Casimir inequalities for a spin-½ Heisenberg strip with five sites, two squares and one pendant spin per cell

Each cell n ∈ ℤ has spins aₙ, bₙ, cₙ, dₙ and fₙ of length ½ (ħ = 1), and

H = Σₙ [4 (aₙ·cₙ + bₙ·dₙ + dₙ·bₙ₊₁) + 3 (aₙ·dₙ + dₙ·aₙ₊₁ + bₙ·fₙ + fₙ·bₙ₊₁)].

Bound the ground-state energy per cell, e, in exact rationals by adding angular momenta.

Bounds and percentage ranges are rounded outwards (lower ends down, upper ends up), but a fraction's decimal after ≈ is rounded to the nearest. The gap and percentages come from the printed bounds.

Averaged over n, let x = ⟨aₙ·cₙ⟩, y = ⟨aₙ·dₙ + dₙ·aₙ₊₁⟩/2, z = ⟨bₙ·dₙ + dₙ·bₙ₊₁⟩/2 and u = ⟨bₙ·fₙ + fₙ·bₙ₊₁⟩/2, so that e = 4x + 6y + 8z + 6u. A block here is two groups of spins, with one coupling inside each and one between them. The pairs in a group of total length A add up to [A(A + 1) − Σs(s + 1)]/2, and groups of lengths A ≥ B have a scalar product in [−B(A + 1), AB]. A block's lowest level, averaged over its images under the lattice's symmetries, is a linear inequality on the means, and a linear program combines these.

Single bonds give x ≥ −3/4, y ≥ −3/4, z ≥ −3/4 and u ≥ −3/4, so e ≥ −3 − 9/2 − 6 − 9/2 = −18.

Blocks of three spins:
- a₁·(c₁ + d₁) ≥ −½×(1 + 1), so x + y ≥ −1 (the last optimum had −3/2).
- d₁·(a₁ + a₂) ≥ −½×(1 + 1), so y ≥ −1/2 (was −3/4).
- d₁·(b₁ + b₂) ≥ −½×(1 + 1), so z ≥ −1/2 (was −3/4).
- f₁·(b₁ + b₂) ≥ −½×(1 + 1), so u ≥ −1/2 (was −3/4).
Then e = 4(x + y) + 2y + 8z + 6u ≥ −4 − 1 − 4 − 3 = −12. An optimal point is x = −1/2, y = −1/2, z = −1/2, u = −1/2.

Blocks of four spins:
- a₂·(d₁ + c₂ + d₂) ≥ −½×(3/2 + 1), so x + 2y ≥ −5/4 (was −3/2).
- b₂·(d₁ + f₁ + d₂) ≥ −½×(3/2 + 1), so 2z + u ≥ −5/4 (was −3/2).
- b₂·(f₁ + d₂ + f₂) ≥ −½×(3/2 + 1), so z + 2u ≥ −5/4 (was −3/2).
Then e = 2(x + y) + 2(x + 2y) + (10/3)(2z + u) + (4/3)(z + 2u) ≥ −2 − 5/2 − 25/6 − 5/3 = −31/3 ≈ −10.3333. An optimal point is x = −3/4, y = −1/4, z = −5/12, u = −5/12.

Blocks of five spins:
- b₂·(d₁ + f₁ + d₂ + f₂) ≥ −½×(2 + 1), so z + u ≥ −3/4 (was −5/6).
Then e = 2(x + y) + 2(x + 2y) + 4(z + u) + 2(2z + u) ≥ −2 − 5/2 − 3 − 5/2 = −10. An optimal point is x = −3/4, y = −1/4, z = −1/2, u = −1/4. Such blocks of six gain nothing in x, y, z and u alone.

All two-group blocks of up to six among seven consecutive spins (ordered a₁, b₁, c₁, d₁, f₁, a₂, …), with 21 unknowns, stay at −10.

From above, take products of blocks in which two groups at full length are coupled to their least total spin. The projection theorem gives the moments, and a bond between blocks has their product. Periods of 1 and 2 cells were searched.
- Single spins, repeated every cell: point a₁, b₁ up and c₁, d₁, f₁ down. Then x = −1/4, y = −1/4, z = −1/4 and u = −1/4, so e ≤ −6.
- Pairs, repeated every cell: couple a₁ with c₁ to a singlet, so that ⟨a₁·c₁⟩ = −3/4; point b₁ up and d₁, f₁ down. Then x = −3/4, y = 0, z = −1/4 and u = −1/4, so e ≤ −13/2 = −6.5.
- Up to five spins, repeated every two cells: couple a₁ with c₁ to a singlet, so that ⟨a₁·c₁⟩ = −3/4; likewise a₂ with c₂; couple d₁ + f₁ + d₂ + f₂ (spin 2) with b₂ to total spin 3/2, pointing down, so that, for example, ⟨d₁·b₂⟩ = −3/8, ⟨dᶻ₁⟩ = −9/20 and ⟨bᶻ₂⟩ = 3/10; point b₁ up. Then x = −3/4, y = 0, z = (−2×9/40 − 2×3/8)/4 = −3/10 and u = (−2×3/8 − 2×9/40)/4 = −3/10, so e ≤ −36/5 = −7.2.

Numerically, weighted clusters of 13 spins certify e ≥ −9.059 (0.6 s for the best cluster tried), and a matrix-product state of bond dimension 32 certifies e ≤ −8.900 (0.6 s). The gap between the rational bounds −10 and −36/5 is 2.80, about 31% of |e| ≈ 8.900. By the numerical bounds, the rational lower bound's own error is 33 to 40% of that gap.

The matrix-product state has x = −0.6120, y = −0.2490, z = −0.3513 and u = −0.3580 (uncertified). Its excess over −10 is the sum of each inequality's slack times its multiplier:

inequality | slack | multiplier | product
x + y ≥ −1 | 0.1390 | 2 | 0.2780
x + 2y ≥ −5/4 | 0.1400 | 2 | 0.2800
z + u ≥ −3/4 | 0.0407 | 4 | 0.1628
2z + u ≥ −5/4 | 0.1894 | 2 | 0.3788

These products, from the rounded means, add up to 1.0996.

With coupling J on the y and u bonds, e = 4x + 2Jy + 8z + 2Ju. The inequalities above give:

J | optimal x, y, z, u | e ≥
0 to 4 | −3/4, −1/4, −1/2, −1/4 | −7 − J
4 to 16 | −1/4, −1/2, −1/4, −1/2 | −3 − 2J